Valence bonds for a Heisenberg magnet on a graph of five sites and five bonds

Site i has spin sᵢ and spin vector Sᵢ (ħ = 1). Enclose the lowest level E₀ of total spin 1/2, for
  (a) H = 2S₁·S₂ + S₂·S₃ + 3S₂·S₄ + 3S₂·S₅ + S₄·S₅, with all spins 1/2
  (b) H = S₁·S₂ + S₂·S₃ + 3S₂·S₄ + S₂·S₅ + 3S₄·S₅, with all spins 1/2
  (c) H = 2S₁·S₂ + 2S₂·S₃ + 2S₂·S₄ + 2S₂·S₅ + 5S₄·S₅, with all spins 1/2

Bounds, including those on percentages, are rounded outwards (lower ones down, upper ones up). Percentages come from the rounded numbers as printed.

(a) Let (i j) be the singlet ↑ᵢ↓ⱼ − ↓ᵢ↑ⱼ, and let the unpaired spin point up. A basis is a = (1 2)(3 4), b = (2 3)(4 5), c = (1 2)(4 5), d = (1 4)(2 3), e = (2 5)(3 4). The operator Tᵢⱼ = ½ − 2Sᵢ·Sⱼ is 1 minus the swap, and crossed bonds reduce by (1 3)(2 4) = (1 2)(3 4) + (1 4)(2 3) and (1 3)↑₂ = (1 2)↑₃ + (2 3)↑₁. It turns a, b, c, d, e into
  T₁₂: 2a, −c, 2c, −a, −a
  T₂₃: −d, 2b, −b, 2d, −b
  T₂₄: a + d, b + e, −a − b − d − e, a + d, b + e
  T₂₅: −e, −e, a + b + c + d + e, a + b + c + d + e, 2e
  T₄₅: −c, 2b, 2c, −b, −b
Here H = 5/2 + K/2 with K = −2T₁₂ − T₂₃ − 3T₂₄ − 3T₂₅ − T₄₅, and
  Ka = −7a + c − 2d + 3e
  Kb = −7b + 2c
  Kc = b − 9c
  Kd = −4a − 2b − 3c − 8d − 3e
  Ke = 2a − b − 9e

The characteristic polynomial is x⁵ + 40x⁴ + 622x³ + 4668x² + 16749x + 22692 = (x² + 16x + 61)(x³ + 24x² + 177x + 372). At x = −10.81 − u, x³ + 24x² + 177x + 372 is −(u³ + 8.43u² + 8.6883u + 0.0380…), which has no zero for u ≥ 0, and at x = −10.8 it has the other sign, 0.048. The factor x² + 16x + 61 first vanishes at −8 − √3 ≈ −9.73. So the lowest root lies between −10.81 and −10.8. Hence −2.905 ≤ E₀ ≤ −2.9. The best single pairing, (1 2)(4 5), has −9/4, so resonance supplies between 22% and 23% of E₀.

(b) Here H = 9/4 + K/2 with K = −T₁₂ − T₂₃ − 3T₂₄ − T₂₅ − 3T₄₅, and
  Ka = −5a + 3c − 2d + e
  Kb = −11b + c − 2e
  Kc = 2a + 3b − 9c + 2d + 2e
  Kd = −3a + 2b − c − 6d − e
  Ke = a + b − 5e

The characteristic polynomial is x⁵ + 36x⁴ + 492x³ + 3160x² + 9408x + 10080 = (x + 6)²(x + 10)(x² + 14x + 28). The lowest root is −7 − √21 ≈ −11.5826. Hence E₀ = −5/4 − √21/2 ≈ −3.5413. The best single pairing, (1 2)(4 5), has −3, so resonance supplies about 15% of E₀.

(c) Here H = 13/4 + K/2 with K = −2T₁₂ − 2T₂₃ − 2T₂₄ − 2T₂₅ − 5T₄₅, and
  Ka = −6a + 5c + 2e
  Kb = −16b + 2c
  Kc = 2b − 16c
  Kd = −2a + 3b − 2c − 8d − 2e
  Ke = 2a + 5b − 6e

The characteristic polynomial is x⁵ + 52x⁴ + 1020x³ + 9392x² + 40448x + 64512 = (x + 4)(x + 8)²(x + 14)(x + 18). The lowest root is −18. Hence E₀ = −23/4 = −5.75. The best single pairing, (1 2)(4 5), has −21/4, so resonance supplies about 8.7% of E₀. An eigenvector is −b + c.